Carrying a lower bound's operators from one molecule to another: 6 electrons in 5 orbitals of the molecule C[SiH2]OC(N)=O

The molecule C₂H₇NO₂Si (SMILES C[SiH2]OC(N)=O, with its heavy atoms numbered from the left). Bond lengths in Å: C4–O6 1.20; N–H12 1.00. We keep 6 electrons in 5 localized RHF/6-31G orbitals, and freeze the other 50. Filled in the mean field: 1 = σ(N–H12), 2 = π(C4–O6), 3 = p(N). Empty: 4 = π*(C4–O6), 5 = σ*(N–H12).

Let a_p and b_p remove an up and a down electron from orbital p, and E_pq = a_p†a_q + b_p†b_q. Then H = Σ h_pq E_pq + ½ Σ (pq|rs) (E_pq E_rs − δ_qr E_ps) is defined by these rounded integrals, with h_pq = h_qp and (pq|rs) = (qp|rs) = (rs|pq). Any others are set to zero. That can drop small repulsion integrals, apart from their mean field, which we add to h. With that and the rounding, this H is only a model of the active space. Energies are in millihartree.
h11 = −3086, h22 = −2086, h33 = −2630, h44 = −1831, h55 = −1963, h15 = −343, h23 = −55, h24 = −66, h34 = 176
(11|11) = 770, (11|22) = 210, (11|33) = 540, (11|44) = 303, (11|55) = 683, (22|22) = 624, (22|33) = 262, (22|44) = 477, (22|55) = 201, (33|33) = 603, (33|44) = 365, (33|55) = 487, (44|44) = 526, (44|55) = 283, (55|55) = 673
(13|13) = 48, (14|14) = 8, (15|15) = 169, (23|23) = 9, (24|24) = 126, (34|34) = 60, (35|35) = 22, (45|45) = 4
(11|15) = 58, (11|23) = −5, (11|24) = 43, (11|34) = −99, (22|15) = 29, (22|23) = −13, (22|24) = −112, (22|34) = 63, (33|15) = 127, (33|24) = 52, (33|34) = −95, (44|15) = 53, (44|23) = 18, (44|24) = 31, (44|34) = 51, (55|15) = 3, (55|23) = −4, (55|24) = 38, (55|34) = −86
(12|13) = −4, (12|14) = 2, (12|35) = −2, (13|14) = −19, (13|25) = −2, (13|35) = 26, (13|45) = −12, (14|35) = −11, (14|45) = 5, (15|23) = −2, (15|24) = 9, (15|34) = −36, (23|24) = 29, (23|34) = 10, (24|34) = 2, (35|45) = −9

E₀ is the lowest energy of this finite-basis H for 6 electrons with total spin 0. ⟨H⟩ is linear in the moments γ_pq = ⟨E_pq⟩ and Γ(pq|rs) = ⟨E_pq E_rs⟩ − δ_qr γ_ps, the spin-free one- and two-electron reduced density matrices (RDMs). As H is real, we can take the state to be real, with γ_pq = γ_qp and Γ(pq|rs) = Γ(rs|pq) = Γ(qp|sr). Minimizing ⟨H⟩ over all values of the moments that meet a chosen set of necessary conditions is a semidefinite program, and gives a lower bound (the variational 2-RDM method, or bootstrap).

Our operators are the excitations E_pq, the triplet excitations M_pq = √6 b_p†a_q, the singlet pairs S_pq = b_q a_p + b_p a_q, the triplet pairs T_pq = √6 a_q a_p, the hole pairs S† and T†, and c_p = √2 a_p and c†. The square roots only clear fractions. Averaging a state over all directions of its spin leaves γ and Γ unchanged, so we always do so, for trial states too. Then γ and Γ determine the averages of our operators' products.

The N-representability conditions that we impose are:
- Sum rules, two for the number of electrons and one for the total spin: Σ γ_pp = 6, Σ_r Γ(pq|rr) = 5γ_pq and Σ_r Γ(pr|rq) = −γ_pq.
- Box bounds: 0 ≤ γ_pp ≤ 2, 0 ≤ Γ(pp|qq) ≤ 4, and any other γ is within ±1 and Γ within ±2.
- ⟨A†A⟩ ≥ 0 for each single operator A above.
- The square O†O has ⟨O†O⟩ ≥ 0 for every real combination O of the operators in a chosen basis, so that their moment matrix ⟨A†B⟩ is positive semidefinite. It has a block for each type of operator, and the constant 1 counts as type E. Complete blocks give the P (S, T), Q (S†, T†) and G (E, M) conditions.

This H is small enough to diagonalize, so we do that first. To make a trial state, we take the main kets of the exact lowest state, and optimize and round their amplitudes. This trial state, which we don't normalize, gives an upper bound. In its kets, pq creates the singlet pair a_p†b_q† + a_q†b_p†, and pp creates a_p†b_p†.
ψ = 200|11 22 33⟩ − 24|11 33 44⟩ − 17|22 33 55⟩ − 9|11 22 44⟩ + 6|11 24 33⟩ + 2|11 22 34⟩ − 2|11 22 55⟩ − 2|13 22 45⟩ + 2|15 22 34⟩ + 2|33 44 55⟩ − |15 22 33⟩ − |15 22 44⟩ − |15 24 33⟩
Its energy is U ≈ −9708.087, and its correlation energy, counted from its first ket, is 35. The orbitals hold 1.98, 1.97, 1.99, 0.04 and 0.02 electrons. By the gap we mean U minus the lower bound, and by a gain or loss a rise or fall of the lower bound. We also solve with complete blocks beforehand, and use that bound and E₀ to judge our progress and decide when to stop.

We start from 61 operators, and add 4 by a quick search that, after each solve, takes the candidate with the highest estimated gain per operator. That gives this basis:
Complete blocks: E, S, T, T†
Block S†: S11†, S22†, S44†, S55†
The bound is then −9716.80.

At each step we look for single operators or small groups that would rule out the current minimizer, and shortlist them, mainly by cheap estimates that use ψ. We try each candidate by solving again, and keep the one that raises the bound most per operator. Those that we show or work through are picked afterwards: the winner, and a sample that favours large gains and violations. Choices are made before rounding, and ties or very near ties are broken arbitrarily. Gains, losses and computed bounds follow from the rounded gaps, so a very small gain or loss shows as zero. Moments, matrix entries, weights and other diagnostics are each rounded from unrounded values, so they can disagree in the last digits, or show as zero when small. Numbers are computed in floating point unless they are called proved. Proved bounds are rounded outwards, and the windows between them come from the printed numbers, as do percentages. By the minimizer we mean the optimal moments, taken near their analytic centre if they aren't unique.

The dual solution is a certificate: it writes ⟨H⟩ as the bound plus nonnegative terms, such as weighted squares. A term's slack is its value in ψ, so the slacks add up to the gap and show where the bound, or ψ, falls short. In a tight certificate, an operator's square can therefore have a large weight only if the operator nearly annihilates ψ. A certificate's split into squares isn't unique, so squares that we quote in different places can come from different splits. If a square averages to −v at the minimizer, forcing it up to zero should raise the bound by about kv²/2, where k is its stiffness. A new operator often gains more than that, since it allows other squares too. One extra solve gives the stiffness of every square: 1/k = gᵀ(∇²Φ)⁻¹g, where g is the gradient of that average with respect to the independent moments, and Φ = −μ Σ log det is the interior-point solver's barrier, summed over the blocks and scalar inequalities, at the central path's point with μ = gap/200.

Step 1. The gap is 8.71. We try 22 candidates, and show 7.
Slack in each block or other part of the certificate, leaving out any that rounds to zero: single operators 0.9, E 4.7, S 2.7, S† 0.1, T† 0.3.
The off-diagonal moments that lower the minimizer's energy most, relative to ψ, are Γ(11|34) = 0.08 (0.04 in ψ; coefficient −198 in ⟨H⟩, counting every term with this moment), Γ(33|34) = 0.06 (0.02 in ψ; coefficient −190 in ⟨H⟩) and Γ(34|34) = −0.18 (−0.09 in ψ; coefficient 60 in ⟨H⟩).
add | lowest eigenvector of the enlarged matrix | eigenvalue −v | eigenvector's square in ψ | k | kv²/2 | gain
M15, M51 | M15 − 0.1 M51 | −0.0036 | 0.0016 | 3400 | 0.02 | 0.02
M22, M55 | 0.9 M55 − 0.4 M22 | −0.0064 | 0.0043 | 3800 | 0.08 | 0.22
M24, M34 | 0.9 M34 + 0.5 M24 | −0.0082 | 0.029 | 270 | 0.01 | 0.01
M24, M34, M43 | 0.9 M34 + 0.4 M24 − 0.09 M43 | −0.049 | 0.025 | 350 | 0.42 | 0.65
M34, M44 | 0.7 M34 − 0.7 M44 | −0.018 | 0.0078 | 580 | 0.09 | 0.09
S24† | 0.7 S24† + 0.5 S11† − 0.4 S22† + 0.05 S55† + … | −0.039 | 0.0003 | 420 | 0.32 | 2.32
S33† | 0.9 S33† + 0.5 S11† + 0.1 S22† + 0.1 S44† + … | −0.055 | 0.010 | 270 | 0.41 | 0.82
We keep S24†, which puts a singlet pair into π(C4–O6) and π*(C4–O6). Since S24† puts an electron into the nearly full π(C4–O6), it nearly annihilates ψ, and its square averages to only 0.0037 there. The new certificate has S24† in the square of S24† − 0.51 S22† − 0.03 S44† + …, with weight 175.

Step 2. The gap is 6.39. We try 22 candidates.
Slack by part: single operators 1.1, E 3.2, S 1.8, S† 0.1, T† 0.2.
Terms with most slack, taking at most one from each block: the square of E34 + 0.93 E22 + 0.76 E44 − 1.99 + … with weight 166 has 1.6; the square of S14† with weight 58 has 0.8.
Off the diagonal, the energy is lowered most by Γ(11|34) = 0.061 (0.037 in ψ; coefficient −198 in ⟨H⟩), Γ(15|15) = −0.190 (−0.168 in ψ; coefficient 169 in ⟨H⟩), Γ(33|34) = 0.039 (0.019 in ψ; coefficient −190 in ⟨H⟩) and Γ(34|34) = −0.14 (−0.09 in ψ; coefficient 60 in ⟨H⟩).
As a check, we then solve for each operator not yet in block S†, with these gains: S12† → 0.00; S13† → 0.00; S14† → 0.00; S15† → 0.00; S23† → 0.63; S25† → 0.00; S33† → 0.85; S34† → 0.13; S35† → 0.00; S45† → 0.00.
The best of these is also the best of our candidates. We keep S33†, which puts a singlet pair into p(N). To see why S33† and S44† go together, note that S33†|11 22 44⟩ = S44†|11 22 33⟩. These kets have amplitudes −9 and 200 in ψ, so they cancel in S33† + 0.045 S44†. Its square averages to 0.00066 in ψ, against 0.0085 for S33† alone. The new certificate has S33† in the square of S33† + 0.4 S11† + 0.15 S24† + 0.07 S44† + …, with weight 37, and its cross terms with S33† supply 11 of the coefficient 60 of Γ(34|34) in ⟨H⟩.

In tables, O combines the new operators, and perhaps some already in the basis, so that its square has a negative average at the minimizer.

Steps 3 and 4, showing only what we keep:
step | gap | add | O | ⟨O†O⟩ | in ψ | gain
3 | 5.54 | S23† | S23† + S24† | −0.024 | 0.0037 | 0.94
4 | 4.60 | M15, M34, M43, M51 | M15 − 0.9 M34 + 0.1 M43 − 0.1 M51 | −0.13 | 0.016 | 2.37

With 7 operators added, the gap is 2.234. We stop here, and accept this gap against the 1.085 that complete blocks would leave. We try removing each operator in turn, and drop 26 that add little. We keep these, with a gap of 2.298:
Block E: all but E33, E41 and E52
Block M: M15, M34, M43, M51
Block S: all but S12, S13, S14, S25, S35 and S45
Block S†: S11†, S22†, S23†, S24†, S33†, S44†, S55†
Block T†: T15†, T24†, T34†

The sum-of-squares certificate for the conditions that we chose, rounded to rational numbers and verified in exact arithmetic, proves E₀ ≥ −9710.385. These are some of its main squares:
weight | operator | slack
519 | E15 − 0.17 E55 − 0.17 E22 + 0.59 + … | 0.23
167 | E34 + 0.47 E22 + 0.47 E44 − 0.72 + … | 0.38
89 | S22† + 0.23 S23† + 0.13 S44† + 0.1 S33† + … | 0.02
77 | S44 + 0.36 S34 − 0.18 S24 + 0.13 S22 + … | 0.44
Since E15 puts an electron into the nearly full σ(N–H12), it nearly annihilates ψ, and its square averages to only 0.016 there.
The sum E22 + E44 counts the electrons in π(C4–O6) and π*(C4–O6) together, and that number fluctuates much less than its parts: its variance is 0.0094 in ψ, against 0.057 for E22 alone.
Note that S22†|11 33 44⟩ = S44†|11 22 33⟩. These kets have amplitudes −24 and 200 in ψ, so they cancel in S22† + 0.12 S44†. Its square averages to 0.00001 in ψ, against 0.056 for S22† alone.

With the trial state, we have proved −9710.385 ≤ E₀ ≤ −9708.086, a window of 2.299, or 6.6% of ψ's correlation energy. Our earlier diagonalization gave E₀ ≈ −9708.368, so the lower bound is off by 2.017 and the upper by 0.282.

The next molecule: Formaldehyde beside the allyl anion, stacked in parallel 2.70 Å apart (atoms 1 to 4 are the first one's). Bond lengths in Å: C1–O 1.19; C1–H3 1.10. We keep 6 electrons in 5 localized RHF/6-31G* orbitals, and freeze the other 34. Filled in the mean field: 1 = π(C1–O), 2 = σ(C1–H3), 3 = p(O). Empty: 4 = σ*(C1–H3), 5 = π*(C1–O). We choose molecules whose active orbitals, when localized, have the same pattern of σ and π bonds, if any. We number each one's orbitals to match the last as well as we can, by their integrals and mean-field density, and carry each operator over by those numbers. H now has these integrals:
h11 = −2777, h22 = −2539, h33 = −2818, h44 = −1692, h55 = −2223, h13 = −1, h14 = −9, h15 = 240, h23 = 127, h24 = −256, h25 = −5, h34 = −88, h45 = 13
(11|11) = 597, (11|22) = 352, (11|33) = 590, (11|44) = 368, (11|55) = 511, (22|22) = 703, (22|33) = 307, (22|44) = 637, (22|55) = 426, (33|33) = 745, (33|44) = 334, (33|55) = 475, (44|44) = 628, (44|55) = 432, (55|55) = 523
(12|12) = 10, (13|13) = 27, (14|14) = 8, (15|15) = 147, (23|23) = 5, (24|24) = 155, (25|25) = 30, (34|34) = 24, (35|35) = 13, (45|45) = 23
(11|12) = −2, (11|14) = 4, (11|15) = −101, (11|23) = −19, (11|24) = 73, (11|34) = 40, (11|45) = −3, (22|12) = 4, (22|14) = −3, (22|15) = 87, (22|23) = 11, (22|24) = 11, (22|25) = 5, (22|34) = −43, (22|45) = 6, (33|14) = 5, (33|15) = −156, (33|23) = −20, (33|24) = 52, (33|34) = 77, (33|45) = −4, (44|12) = 4, (44|14) = −3, (44|15) = 74, (44|23) = 8, (44|24) = 3, (44|25) = 4, (44|34) = −39, (44|45) = 5, (55|12) = 2, (55|14) = 3, (55|23) = −14, (55|24) = 99, (55|25) = 6, (55|34) = 14, (55|45) = 3
(12|13) = −2, (12|14) = 8, (12|24) = −2, (12|25) = 17, (12|45) = 13, (13|14) = 2, (13|25) = −2, (13|35) = −17, (13|45) = −6, (14|15) = −3, (14|24) = 2, (14|25) = 13, (14|34) = 2, (14|35) = −4, (14|45) = 11, (15|24) = 30, (15|25) = 2, (15|34) = −44, (15|45) = 4, (23|24) = −20, (23|34) = −2, (24|25) = 2, (24|34) = 9, (25|45) = 23, (35|45) = 2

As before, we first diagonalize H, solve with complete blocks, and make a trial state:
ψ = 200|11 22 33⟩ − 34|22 33 55⟩ − 18|11 33 44⟩ + 6|15 22 33⟩ + 5|15 22 34⟩ + 4|12 33 45⟩ − 3|11 33 55⟩ + 3|33 44 55⟩ − 2|11 22 34⟩ − 2|11 22 44⟩ − 2|11 22 55⟩ + 2|11 23 44⟩ − 2|22 34 55⟩ − |15 33 44⟩
Its energy is U ≈ −9356.237, and its correlation energy, counted from its first ket, is 45. The orbitals hold 1.94, 1.98, 2.00, 0.02 and 0.06 electrons.

With the same 46 operators, the bound is −9416.8 and the gap is 60.6. This is what removing some of them would lose, for the last H and for this one:
operator | loss before | loss now
E21 | 0.74 | 0.8
M15 | 2.87 | 1.9
S33 | 1.21 | 0.1
S11† | 0.84 | 0.5
S55† | 1.00 | 2.3
T34† | 0.75 | 0.1

Step 1. The gap is 60.6. We try 49 candidates.
Slack by part: box bounds 51, single operators 1, E 8, S† 1.
Terms with most slack: 26(2 + Γ(14|25)) has 51.
Off the diagonal, the energy is lowered most by Γ(14|25) = −2 (−0.04 in ψ; coefficient 26 in ⟨H⟩), γ15 = 0.030 (0.046 in ψ; coefficient 480 in ⟨H⟩) and Γ(15|34) = 0.15 (0.09 in ψ; coefficient −88 in ⟨H⟩).
As a check, we then solve for each operator not yet in block E, with these gains: E33 → 0.0; E41 → 49.4; E52 → 50.2.
And for each not yet in block M: M11 → 0.8; M12 → 0.0; M13 → 0.0; M14 → 0.1; M21 → 0.0; M22 → 0.1; M23 → 0.1; M24 → 49.8; M25 → 0.0; M31 → 0.0; M32 → 0.1; M33 → 0.1; M35 → 0.0; M41 → 0.2; M42 → 48.0; M44 → 0.0; M45 → 0.0; M52 → 0.1; M53 → 0.0; M54 → 0.0; M55 → 1.2.
And for each not yet in block S: S12 → 0.1; S13 → 0.1; S14 → 0.1; S25 → 0.0; S35 → 0.0; S45 → 0.2.
And for each not yet in block S†: S12† → 0.2; S13† → 0.2; S14† → 0.0; S15† → 1.7; S25† → 0.2; S34† → 0.1; S35† → 0.0; S45† → 0.2.
And for each not yet in block T†: T12† → 0.0; T13† → 0.0; T14† → 0.2; T23† → 0.0; T25† → 0.1; T35† → 0.1; T45† → 0.0.
The best of these is also the best of our candidates. We keep E52, which moves an electron from σ(C1–H3) to π*(C1–O).

Step 2. The gap is 10.38. We try 48 candidates, and show 10.
Terms with most slack: the square of E54 + 0.31 E14 + 0.29 E25 − 0.29 + … with weight 155 has 3.3.
Off the diagonal, the energy is lowered most by γ15 = 0.031 (0.046 in ψ; coefficient 480 in ⟨H⟩), Γ(24|24) = −0.22 (−0.18 in ψ; coefficient 155 in ⟨H⟩) and Γ(15|34) = 0.14 (0.09 in ψ; coefficient −88 in ⟨H⟩).
add | eigenvector | −v | in ψ | k | kv²/2 | gain
E41 | 0.8 E25 + 0.3 E35 + 0.3 E12 + 0.08 E41 + … | −0.012 | 0.012 | 4800 | 0.35 | 0.85
M11 | 0.8 M15 + 0.6 M11 − 0.2 M34 − 0.1 M51 + … | −0.020 | 0.0033 | 1000 | 0.20 | 0.41
M24 | 0.7 M15 + 0.6 M24 − 0.3 M34 − 0.2 M51 + … | −0.072 | 0.032 | 480 | 1.2 | 1.76
M24, M42 | 0.7 M24 + 0.7 M15 − 0.2 M51 − 0.1 M42 + … | −0.15 | 0.017 | 210 | 2.4 | 2.73
M41 | 0.8 M15 − 0.5 M34 − 0.1 M51 + 0.03 M41 + … | −0.0037 | 0.0064 | 4600 | 0.03 | 0.08
S12, S25, S45 | 0.9 S45 + 0.3 S44 + 0.2 S25 − 0.1 S55 + … | −0.034 | 0.017 | 350 | 0.20 | 0.98
S12, S45 | 0.9 S45 + 0.4 S44 − 0.1 S55 − 0.1 S34 + … | −0.031 | 0.014 | 380 | 0.18 | 0.79
S45 | 0.7 S45 − 0.4 S55 + 0.4 S44 − 0.4 S15 + … | −0.011 | 0.0043 | 330 | 0.02 | 0.04
S15† | 0.7 S15† + 0.5 S22† − 0.5 S33† − 0.3 S11† + … | −0.059 | 0.0020 | 610 | 1.1 | 1.62
T13†, T45† | T13† + 0.3 T15† − 0.05 T34† + 0.05 T24† + … | −0.0072 | 0.0012 | 2400 | 0.06 | 0.29
We keep M24, which moves an electron from σ*(C1–H3) to σ(C1–H3) and flips its spin.

Step 3. The gap is 8.62. We try 48 candidates, and show 6.
add | eigenvector | −v | in ψ | k | kv²/2 | gain
M42 | 0.7 M24 + 0.6 M15 − 0.1 M51 − 0.1 M42 + … | −0.049 | 0.0064 | 780 | 0.94 | 0.97
M55 | 0.7 M55 − 0.6 M15 − 0.3 M24 + 0.1 M34 + … | −0.042 | 0.011 | 760 | 0.67 | 1.25
S45 | 0.7 S45 − 0.4 S55 − 0.4 S15 + 0.3 S24 + … | −0.026 | 0.0050 | 240 | 0.08 | 0.11
S12† | 0.7 S12† + 0.6 S22† − 0.4 S11† + 0.08 S44† + … | −0.052 | 0.0049 | 74 | 0.10 | 0.09
S15† | 0.7 S15† − 0.6 S33† − 0.3 S11† + 0.3 S22† + … | −0.050 | 0.0020 | 520 | 0.65 | 1.38
T12†, T13†, T45† | 0.9 T13† − 0.5 T12† − 0.06 T34† + 0.03 T15† + … | −0.019 | 0.0012 | 1300 | 0.23 | 0.58
We keep S15†, which puts a singlet pair into π(C1–O) and π*(C1–O).

Steps 4 to 8, showing only what we keep:
step | gap | add | O | ⟨O†O⟩ | in ψ | gain
4 | 7.24 | M42 | M24 + 0.9 M15 − 0.2 M51 − 0.1 M42 | −0.079 | 0.0072 | 0.92
5 | 6.32 | M55 | M55 − 0.9 M15 + 0.1 M51 | −0.024 | 0.012 | 0.64
6 | 5.68 | E41 | E24 + 0.3 E34 + 0.11 E42 + 0.02 E41 + 0.02 E43 | −0.00047 | 0.0016 | 0.27
7 | 5.41 | T12†, T13†, T45† | T13† − 0.5 T12† + 0.03 T45† | −0.019 | 0.0012 | 0.62
8 | 4.79 | T14† | T24† − 0.1 T14† | −0.0027 | 0.0054 | 0.17

With 10 operators added, the gap is 4.62. We stop here to keep the program small. We try removing each operator in turn, and drop E53, S15, S33, S34, S24† and T34†, which add little. The gap is then 4.97.

The sum-of-squares certificate for the conditions that we chose, rounded to rational numbers and verified in exact arithmetic, proves E₀ ≥ −9361.21. These are some of its main squares:
weight | operator | slack
396 | E24 − 0.17 E44 − 0.12 E22 + 0.14 + … | 0.3
267 | E22 + 0.92 E44 + 0.78 E15 − 2.63 + … | 0.7
108 | S22† + 0.17 S33† + 0.1 S44† + 0.08 S23† + … | 0.2
46 | M15 − 0.43 M55 − 0.36 M34 + 0.31 M24 + … | 0.1
The sum E22 + E44 counts the electrons in σ(C1–H3) and σ*(C1–H3) together, and that number fluctuates much less than its parts: its variance is 0.0042 in ψ, against 0.037 for E44 alone.

With the trial state, we have proved −9361.21 ≤ E₀ ≤ −9356.23, a window of 4.98, or 11% of ψ's correlation energy. Our earlier diagonalization gave E₀ ≈ −9356.57, so the lower bound is off by 4.64 and the upper by 0.34.

The next molecule: Thioacetaldehyde (C₂H₄S, SMILES CC=S, with its heavy atoms numbered from the left), with the three bonds at C2 each 32° out of plane. Bond lengths in Å: C2–S 1.61. We keep 6 electrons in 5 localized RHF/cc-pVDZ orbitals, and freeze the other 26. Filled in the mean field: 1 = π(C2–S), 2 = σ(C2–S), 3 = p(S). Empty: 4 = σ*(C2–S), 5 = π*(C2–S). H now has these integrals:
h11 = −2382, h22 = −3193, h33 = −2309, h44 = −2079, h55 = −2172, h12 = 19, h13 = −4, h14 = −69, h15 = 58, h23 = −12, h24 = 7, h25 = 35, h34 = −3, h45 = −57
(11|11) = 412, (11|22) = 456, (11|33) = 340, (11|44) = 419, (11|55) = 411, (22|22) = 689, (22|33) = 406, (22|44) = 560, (22|55) = 439, (33|33) = 476, (33|44) = 384, (33|55) = 348, (44|44) = 518, (44|55) = 427, (55|55) = 432
(12|12) = 50, (13|13) = 13, (14|14) = 24, (15|15) = 132, (23|23) = 26, (24|24) = 120, (25|25) = 17, (34|34) = 21, (35|35) = 14, (45|45) = 30
(11|12) = 3, (11|14) = 14, (11|15) = 34, (11|23) = 2, (11|24) = 26, (11|25) = 7, (22|14) = 23, (22|15) = 28, (22|23) = 4, (22|24) = 47, (22|25) = −12, (22|34) = 2, (22|45) = 4, (33|12) = −12, (33|14) = 14, (33|15) = −78, (33|24) = −65, (33|25) = −7, (33|45) = 13, (44|14) = 11, (44|15) = 30, (44|23) = 3, (44|24) = 51, (44|25) = −7, (44|34) = 2, (55|12) = 9, (55|14) = 7, (55|15) = 38, (55|23) = 2, (55|24) = 32, (55|25) = 5, (55|45) = 2
(12|14) = −2, (12|15) = 24, (12|24) = 16, (12|25) = 4, (12|45) = 30, (13|23) = −3, (13|34) = 2, (13|35) = −13, (14|15) = −6, (14|24) = −2, (14|25) = 17, (14|45) = 3, (15|24) = 91, (15|25) = 11, (15|45) = −9, (23|34) = −20, (24|25) = 6, (24|45) = −11, (25|45) = 3, (34|35) = 2

As before, we first diagonalize H, solve with complete blocks, and make a trial state:
ψ = 200|11 22 33⟩ − 47|22 33 55⟩ − 12|11 33 44⟩ − 6|15 24 33⟩ + 5|12 33 45⟩ − 4|11 22 55⟩ + 4|33 44 55⟩ − 3|11 22 44⟩ − 3|11 25 33⟩ + 3|12 33 55⟩ − 3|22 33 44⟩ − 2|14 22 33⟩ − |11 33 45⟩
Its energy is U ≈ −9616.064, and its correlation energy, counted from its first ket, is 55. The orbitals hold 1.89, 1.98, 2.00, 0.02 and 0.11 electrons.

With the same 50 operators, the bound is −9620.63 and the gap is 4.57. This is what removing some of them would lose, for the last H and for this one:
operator | loss before | loss now
E25 | 3.39 | 7.78
E42 | 7.14 | 15.01
E44 | 1386 | 455
E54 | 10.35 | 6.27
M24 | 1.51 | 5.76
M55 | 0.73 | 0.07
S24 | 0.03 | 0.00
S15† | 1.05 | 0.81
S22† | 2.17 | 2.08
T45† | 0.55 | 0.34

Step 1. The gap is 4.57. We try 41 candidates, and show 7.
Slack by part: E 3.43, M 0.11, S 0.09, S† 0.56, T† 0.38.
Terms with most slack: the square of E15 + 0.95 E24 + 0.59 E44 − 2.19 + … with weight 152 has 1.3; the square of S33† + 0.3 S22† − 0.26 S15† + 0.22 S11† + … with weight 31 has 0.6; the square of T24† + 0.3 T15† − 0.24 T12† − 0.06 T14† + … with weight 111 has 0.33.
Off the diagonal, the energy is lowered most by Γ(15|33) = 0.012 (0.001 in ψ; coefficient −156 in ⟨H⟩), Γ(24|24) = −0.134 (−0.121 in ψ; coefficient 120 in ⟨H⟩) and Γ(34|34) = −0.10 (−0.03 in ψ; coefficient 21 in ⟨H⟩).
add | eigenvector | −v | in ψ | k | kv²/2 | gain
E53 | 0.8 E34 + 0.6 E35 + 0.1 E53 + 0.09 E43 + … | −0.028 | 0.036 | 1200 | 0.47 | 0.62
M14 | 0.6 M15 − 0.6 M14 + 0.4 M24 − 0.2 M51 + … | −0.053 | 0.0056 | 140 | 0.20 | 0.40
M35 | 0.8 M35 + 0.5 M15 + 0.3 M34 + 0.2 M55 + … | −0.062 | 0.046 | 11 | 0.02 | 0.13
S12 | S55 + 0.2 S11 + 0.1 S24 + 0.08 S12 + … | −0.010 | 0.0072 | 430 | 0.02 | 0.05
S33 | 0.7 S55 + 0.7 S44 + 0.2 S11 + 0.08 S33 + … | −0.024 | 0.014 | 1900 | 0.55 | 0.65
S45† | S33† + 0.2 S45† − 0.1 S15† − 0.1 S11† + … | −0.074 | 0.082 | 90 | 0.25 | 0.57
T25† | 0.7 T24† + 0.7 T25† − 0.2 T12† + 0.2 T14† + … | −0.012 | 0.0067 | 2100 | 0.15 | 0.27
We keep S33, which takes a singlet pair from p(S).

With 1 operator added, the gap is 3.92. We stop here, and accept this gap against the 2.118 that complete blocks would leave. We try removing each operator in turn, and drop M34, M43, M55, S23, S24, S23† and T13†, which add little. The gap is then 4.03.

The sum-of-squares certificate for the conditions that we chose, rounded to rational numbers and verified in exact arithmetic, proves E₀ ≥ −9620.10. These are some of its main squares:
weight | operator | slack
404 | E24 + 0.26 E15 + 0.25 E44 − 0.88 + … | 0.52
151 | E54 + 0.38 E12 − 0.11 E55 + 0.11 + … | 0.51
132 | E15 + 0.48 E11 + 0.48 E55 − 1.75 + … | 0.87
60 | M24 + 0.38 M15 − 0.12 M51 − 0.08 M42 | 0.09
The sum E11 + E55 counts the electrons in π(C2–S) and π*(C2–S) together, and that number fluctuates much less than its parts: its variance is 0.0034 in ψ, against 0.20 for E11 alone.

With the trial state, we have proved −9620.10 ≤ E₀ ≤ −9616.06, a window of 4.04, or 7.3% of ψ's correlation energy. Our earlier diagonalization gave E₀ ≈ −9616.36, so the lower bound is off by 3.74 and the upper by 0.30.

Here is a summary, with the gap that each H has if we give it the final basis, or complete blocks:
molecule | gap at first | added | dropped | kept | gap then | with the final basis | with complete blocks
1 | 8.71 | 7 | 26 | 46 | 2.298 | 12.16 | 1.085
2 | 60.6 | 10 | 6 | 50 | 4.97 | 8.57 | 2.175
3 | 4.57 | 1 | 7 | 44 | 4.03 | 4.03 | 2.118